H₄³⁺ as an irregular planar cluster: a lower bound from the local energy of a combination of Slater functions

An electron moves around these fixed nuclei, with positions (x, y, z) in bohr:
  1: charge 1 at (−0.2, 1.1, 0)
  2: charge 1 at (−4.1, 0, 0)
  3: charge 1 at (1.2, −1.8, 0)
  4: charge 1 at (3.2, 0.8, 0)
E is the ground-state energy. In atomic units, without the constant repulsion between the nuclei, H = −∇²/2 + V, where V is the sum over the nuclei of −(charge)/(distance from the nucleus). Write Δ for ∇².
A variational calculation with many Gaussians gives E ≈ −1.4387 (computed). The task is to prove a lower bound without a basis set.

Terms that are alike share a coefficient, and are written as sums:
  Σ is over all the nuclei
  Σ_A is over nucleus 1
  Σ_C is over nucleus 3
  Σ_K is over the pair (1, 3), 3.2 apart
  Σ_L is over the pair (3, 4), 3.3 apart
  Σ_M is over the pair (1, 4), 3.4 apart
  Σ_O is over the pair (2, 3), 5.6 apart
  Σ_T is over the triple (1, 3, 4)
Inside a sum, a, b and d are the electron's distances from the first, second and third nucleus. So |∇a| = 1 and Δa = 2/a, and c = ∇a·∇b is the cosine of the angle between the directions to the two nuclei. Also r² = x² + y² + z².

For a positive function P, which may have cusps but no kink across a surface, the local energy of φ = P is
  W = Hφ/φ = V − ΔP/(2P).
For any state ψ, integration by parts gives ⟨ψ|H − W|ψ⟩ = ∫|∇ψ − ψ∇φ/φ|²/2 ≥ 0, so E ≥ inf W (Barta's inequality). If P is a linear combination of fixed functions, W ≥ a given bound is one linear constraint on the coefficients for each point, so the best bound comes from linear programs, and needs no integrals. Only a few constraints are active. Adding a multiple of f to P changes W at the rate ((V − W)f − Δf/2)/P. The sum of these rates, weighted by the active constraints' Lagrange multipliers, is the rate at which the best bound starts to change, so it gives the coefficient's sign. The exception is an f that outgrows P far away, as a negative coefficient would then make P negative. Limits are for ε → 0⁺. Where W diverges, the constraint is that its leading coefficient is not negative, and the rates are those of that coefficient. The rates use the printed coefficients. Multipliers and optimized values are only computed. The multipliers add up to 1, apart from those where W diverges, and negligible ones are left out. “Proved” means that P > 0 and W ≥ the bound were verified for all configurations by interval arithmetic on boxes, with 1/r as a coordinate far away, and with each pole bounded through its coefficient. Proved bounds are rounded down, and the gaps and their percentages come from the bounds and E as printed.

Far away, W tends to −k²/2 if P falls off as exp(−kr), so the bound can only approach E if k ≤ √(−2E) ≈ 1.70. Start with equal orbitals on all the nuclei, P = Σ(exp(−1.6a)). At a nucleus, W has a pole with coefficient 1.6/P minus the charge. For one nucleus of each kind:
  nucleus 1: P ≈ 1.012, coefficient 0.581
  nucleus 2: P ≈ 1.002, coefficient 0.597
  nucleus 3: P ≈ 1.011, coefficient 0.583
  nucleus 4: P ≈ 1.010, coefficient 0.584
No pole is negative, and E ≥ −2.2 is proved, which leaves a gap of 0.76 to the computed E. W is lowest at (1.4, 0.1, 0), 1.9 from nuclei 1, 3 and 4, which is constraint (1).

Each new term comes from a scan of simple ones, with exponents and constants sized from the variational calculation. Every candidate in turn is added, with all the coefficients roughly optimized, and is set aside if that fails or makes them very large. One of the rest is picked by how close its bound comes to the computed E, with a penalty for a long formula. The other candidates shown are sampled afterwards, favouring those that gain, but leaving out any that beat it or nearly tie. Pairs of the candidates shown are tried too, though some may be skipped. A pair is kept only if it looks clearly better than those tried that include the term picked and have no tiny coefficient. These tries are reported only when they are adopted.

Round 1. About 180 candidates are tried for a term βf, including these:
  f = Σ_C(a³ exp(−1.6a)), Δf = Σ_C((12a − 12.8a² + 2.56a³) exp(−1.6a)). It outgrows P far away, so β ≥ 0.
  f = Σ_M(exp(−1.6b)/(1 + a)), Δf = Σ_M((−3.2/(b(1 + a)) + 2.56/(1 + a) − 2/(a(1 + a)²) + 3.2c/(1 + a)² + 2/(1 + a)³) exp(−1.6b)).
  f = Σ_K(ab exp(−0.8a − 0.8b)), Δf = Σ_K((2a/b + 2b/a − 1.6a(2 + c) − 1.6b(2 + c) + 2c + 1.28ab(1 + c)) exp(−0.8a − 0.8b)). It outgrows P far away, so β ≥ 0.
  f = Σ_O(b² exp(−1.6a)), Δf = Σ_O((6 − 3.2b²/a + 2.56b² − 6.4bc) exp(−1.6a)). It outgrows P far away, so β ≥ 0.
  f = z² exp(−1.6√(2 + r²))/(2 + r²), Δf = (2/(2 + r²) − 11.2z²/((2 + r²)√(2 + r²)) − 14z²/(2 + r²)² + 2.56r²z²/(2 + r²)² + 8r²z²/((2 + r²)²√(2 + r²)) + 8r²z²/(2 + r²)³) exp(−1.6√(2 + r²)).
  f = Σ_K(a exp(−1.6b)), Δf = Σ_K((2/a − 3.2a/b + 2.56a − 3.2c) exp(−1.6b)). It outgrows P far away, so β ≥ 0.
With all the coefficients optimized again:
  f | rate at (1) | best β | bound
  Σ_C(a³ exp(−1.6a)) | 2.0 | 0.18 | −1.99
  Σ_M(exp(−1.6b)/(1 + a)) | 0.043 | 3.2 | −2.16
  Σ_K(ab exp(−0.8a − 0.8b)) | 1.2 | 0.88 | −1.78
  Σ_O(b² exp(−1.6a)) | −0.0045 | no gain (meaning under about 1% of what is left to gain)
  z² exp(−1.6√(2 + r²))/(2 + r²) | −0.073 | −0.25 | −2.18
  Σ_K(a exp(−1.6b)) | −0.41 | no gain
Keep Σ_K(ab exp(−0.8a − 0.8b)), so that P = Σ(exp(−1.6a)) + β Σ_K(ab exp(−0.8a − 0.8b)).
With β = 0.9, E ≥ −1.79 is proved, which leaves a gap of 0.35.
At the optimum, the active constraints are:
  (1) (0.3, 0.47, 0), 0.80 from nucleus 1: multiplier 0.58
  (2) (2.17, 0.08, 0), 1.3 from nucleus 4: multiplier 0.42

Round 2. About 180 candidates are tried for a term γf, including these:
  f = Σ_K(exp(−0.8a − 0.8b)/(a + b)), Δf = Σ_K((−1.6/(a(a + b)) − 1.6/(b(a + b)) + 1.28(1 + c)/(a + b) − 2/(a(a + b)²) − 2/(b(a + b)²) + 3.2(1 + c)/(a + b)² + 4(1 + c)/(a + b)³) exp(−0.8a − 0.8b)).
  f = Σ_M(a² exp(−1.6b)), Δf = Σ_M((6 − 3.2a²/b + 2.56a² − 6.4ac) exp(−1.6b)).
  f = Σ_T((a + b + d) exp(−0.54a − 0.54b − 0.54d)).
  f = x² exp(−3√(2 + r²)), Δf = (2 + 9r²x²/(2 + r²) + 3r²x²/((2 + r²)√(2 + r²)) − 21x²/√(2 + r²)) exp(−3√(2 + r²)).
  f = Σ_L((b² − a²) exp(−3b)), Δf = Σ_L((6a²/b − 18b − 9a² + 12ac + 9b²) exp(−3b)).
With all the coefficients optimized again:
  f | rates at (1), (2) | weighted sum | best γ | bound
  Σ_K(exp(−0.8a − 0.8b)/(a + b)) | 0.070, −0.0052 | 0.038 | 3.2 | −1.75
  Σ_M(a² exp(−1.6b)) | −0.11, −3.4 | −1.5 | −0.0071 | −1.77
  Σ_T((a + b + d) exp(−0.54a − 0.54b − 0.54d)) | 0.14, 0.45 | 0.27 | 0.64 | −1.71
  x² exp(−3√(2 + r²)) | −0.012, 0.0016 | −0.0063 | no gain
  Σ_L((b² − a²) exp(−3b)) | 0.0013, 1.9 | 0.80 | 0.026 | −1.77
Keep Σ_T((a + b + d) exp(−0.54a − 0.54b − 0.54d)), so that P = Σ(exp(−1.6a)) + β Σ_K(ab exp(−0.8a − 0.8b)) + γ Σ_T((a + b + d) exp(−0.54a − 0.54b − 0.54d)).
With γ = 0.6 and β = 0.8, E ≥ −1.73 is proved, which leaves a gap of 0.29.
At the optimum, the active constraints are:
  (1) (−2.47, 0.61, 0), 1.7 from nucleus 2: multiplier 0.64
  (2) (0.11, 0.5, 0), 0.68 from nucleus 1: multiplier 0.36

Round 3. So far k = 1.6. Try other values in P = Σ(exp(−ka)) + β Σ_K(ab exp(−0.5ka − 0.5kb)) + γ Σ_T((a + b + d) exp(−ka/3 − kb/3 − kd/3)), with k/3 rounded up to two digits, optimizing the coefficients for each:
  k = 1.2: −1.681
  k = 1.3: −1.651
  k = 1.4: −1.652
  k = 1.5: −1.677
  k = 1.6: −1.715
Keep k = 1.3, so that P = Σ(exp(−1.3a)) + β Σ_K(ab exp(−0.65a − 0.65b)) + γ Σ_T((a + b + d) exp(−0.44a − 0.44b − 0.44d)).
With γ = 0.7 and β = 0, E ≥ −1.66 is proved, which leaves a gap of 0.22.

Round 4. About 180 candidates are tried for a term δf, including these:
  f = Σ_C(a³ exp(−1.3a)), Δf = Σ_C((12a − 10.4a² + 1.69a³) exp(−1.3a)). It outgrows P far away, so δ ≥ 0.
  f = Σ_L((a² − b²) exp(−3a)), Δf = Σ_L((−18a + 6b²/a + 9a² − 9b² + 12bc) exp(−3a)).
  f = Σ_K(exp(−1.3a)/(1 + b)), Δf = Σ_K((−2.6/(a(1 + b)) + 1.69/(1 + b) − 2/(b(1 + b)²) + 2.6c/(1 + b)² + 2/(1 + b)³) exp(−1.3a)).
  f = Σ_A(a³ exp(−1.3a)), Δf = Σ_A((12a − 10.4a² + 1.69a³) exp(−1.3a)). It outgrows P far away, so δ ≥ 0.
  f = Σ_K(exp(−0.65a − 0.65b)/(a + b)), Δf = Σ_K((−1.3/(a(a + b)) − 1.3/(b(a + b)) + 0.845(1 + c)/(a + b) − 2/(a(a + b)²) − 2/(b(a + b)²) + 2.6(1 + c)/(a + b)² + 4(1 + c)/(a + b)³) exp(−0.65a − 0.65b)).
  f = Σ_O(b exp(−1.3a)), Δf = Σ_O((2/b − 2.6b/a + 1.69b − 2.6c) exp(−1.3a)).
With all the coefficients optimized again:
  f | best δ | bound
  Σ_C(a³ exp(−1.3a)) | 0.028 | −1.635
  Σ_L((a² − b²) exp(−3a)) | no gain
  Σ_K(exp(−1.3a)/(1 + b)) | 0.93 | −1.626
  Σ_A(a³ exp(−1.3a)) | 0.016 | −1.645
  Σ_K(exp(−0.65a − 0.65b)/(a + b)) | 2.6 | −1.603
  Σ_O(b exp(−1.3a)) | no gain
Keep Σ_K(exp(−0.65a − 0.65b)/(a + b)), so that P = Σ(exp(−1.3a)) + β Σ_K(ab exp(−0.65a − 0.65b)) + γ Σ_T((a + b + d) exp(−0.44a − 0.44b − 0.44d)) + δ Σ_K(exp(−0.65a − 0.65b)/(a + b)).
With δ = 3, γ = 0.7 and β = 0.08, E ≥ −1.608 is proved, which leaves a gap of 0.17.

So far, P = Σ(exp(−1.3a)) + 0.08 Σ_K(ab exp(−0.65a − 0.65b)) + 0.7 Σ_T((a + b + d) exp(−0.44a − 0.44b − 0.44d)) + 3 Σ_K(exp(−0.65a − 0.65b)/(a + b))
gives E ≥ −1.608. The gap is 12% of the binding energy, −E.

The search went further. Those steps are left out, as each gained little or was not proved, but they did lead to a better bound. The best one proved is E ≥ −1.556, which leaves a gap of 0.12, and comes from
  P = Σ(exp(−1.3a)) + 0.04 Σ_K(ab exp(−0.65a − 0.65b)) + 0.6 Σ_T((a + b + d) exp(−0.44a − 0.44b − 0.44d)) + 3 Σ_K(exp(−0.65a − 0.65b)/(a + b)) − 2.3z² exp(−1.3√(5 + r²))/(5 + r²) − 0.1 Σ_L(a exp(−1.3b)) + 0.1 Σ_O((a − b) exp(−1.3a)).